Quantum free energy of three quartic wells in a row at T = 1

With ħ and Boltzmann's constant 1, H = (p_x² + p_y² + p_z²)/2 + V on the whole of space, and V = (1/2)x² − (1/2)xy + (1/2)y² − (1/2)yz + (1/2)z² + x⁴ + y⁴ + z⁴. Bound F = −T ln Z, where Z = tr e^(−H/T).

Bounds are rounded outwards (lower ones down, upper ones up), and the gaps between them come from the printed numbers, unless stated otherwise.

Take a Gaussian state centred at 0 with covariances [3/10, 1/30, 0; 1/30, 3/10, 1/30; 0, 1/30, 3/10] in position and [4/3, 0, 0; 0, 4/3, 0; 0, 0, 4/3] in momentum. By Wick, ⟨x⁴⟩ = 27/100, ⟨y⁴⟩ = 27/100, ⟨z⁴⟩ = 27/100, ⟨x²⟩ = 3/10, ⟨xy⟩ = 1/30, ⟨y²⟩ = 3/10, ⟨yz⟩ = 1/30 and ⟨z²⟩ = 3/10, so ⟨H⟩ = 2 + 27/100 + 27/100 + 27/100 + 3/20 − 1/60 + 3/20 − 1/60 + 3/20 = 242/75. The covariances' product has eigenvalues (n + ½)² = (18 − 2√2)/45, 2/5, (18 + 2√2)/45, and those Bose occupations give the entropy S = Σ[(n + 1)ln(n + 1) − n ln n] ≈ 1.2001. Any state has ⟨H⟩ − TS ≥ F (Gibbs–Bogoliubov), so F ≤ 2.0266.

Oscillator states |n,m,l⟩ of frequencies 2, 2 and 2 have ⟨H⟩ = (3/8)n² + (3/8)m² + (3/8)l² + (13/8)n + (13/8)m + (13/8)l + 39/16, whose lowest values are 2.438, 4.438, 4.438, 4.438, 6.438, 6.438, 6.438. By Peierls's inequality their Boltzmann factors sum to at most Z, so all those with n, m, l ≤ 9 together give F ≤ 2.0333.

From below, V = (19/14)x² − (1/2)xy + (19/14)y² − (1/2)yz + (19/14)z² − 27/49 + P with P = (x² − 3/7)² + (y² − 3/7)² + (z² − 3/7)² ≥ 0. Dropping P lowers every level, and leaves a harmonic well with floor −27/49, Hessian [19/7, −1/2, 0; −1/2, 19/7, −1/2; 0, −1/2, 19/7] and ω² = (38 − 7√2)/14, 19/7, (38 + 7√2)/14. The floor plus Σ T ln(2 sinh(ω/2T)), about −0.5510 + 0.4306 + 0.6099 + 0.7537, gives F ≥ 1.2432.

Another split, picked for its gap in a larger basis, is V = (7/2)x² − (1/2)xy + (7/2)y² − (1/2)yz + (7/2)z² − 27/4 + P with P = (x² − 3/2)² + (y² − 3/2)² + (z² − 3/2)². Now keep P, and let Π project on the harmonic well's states of few quanta. The levels of ΠHΠ bound F from above. Replacing P by the smaller PΠ(ΠPΠ)⁻¹ΠP (Bazley–Fox) bounds it from below, and changes only finitely many harmonic levels, so the rest sum exactly. Gaps are relative to the estimated mean energy above V's minimum, Δ ≈ 3.29.
quanta | states | F ≥ | F ≤ | gap/Δ | time
1 | 4 | 0.299 | 2.221 | 58% | <0.01 s
2 | 10 | 1.515 | 2.039 | 16% | 0.01 s
3 | 20 | 1.885 | 1.986 | 3.1% | 0.02 s
4 | 35 | 1.942 | 1.969 | 0.82% | 0.02 s
6 | 84 | 1.9557 | 1.9582 | 0.076% | 0.06 s
8 | 165 | 1.95661 | 1.95692 | 0.0094% | 0.2 s
11 | 364 | 1.956708 | 1.956722 | 0.00043% | 1 s
14 | 680 | 1.9567124 | 1.9567132 | 2.4×10⁻⁵% | 4 s
With 20 states the first levels lie in [2.39, 2.42], [4.13, 4.18], [4.32, 4.37], [4.49, 4.54], [5.73, 6.24], [5.97, 6.41], [6.11, 6.57]. With the first split, 84 states would leave an unrounded gap of 0.54% of Δ. That split's harmonic bound beats the first row's lower bound.

These are the bounds on F over a range of temperatures, with each simple method's parameters chosen anew.
T | harmonic: F ≥ | 680 states | Gaussian: F ≤ | Peierls: F ≤
2 | −1.405 | [−0.153, −0.152] | 0.030 | −0.008
1 | 1.243 | [1.956, 1.957] | 2.027 | 2.034
1/2 | 1.859 | [2.369, 2.370] | 2.406 | 2.411
1/4 | 1.937 | [2.402, 2.403] | 2.433 | 2.438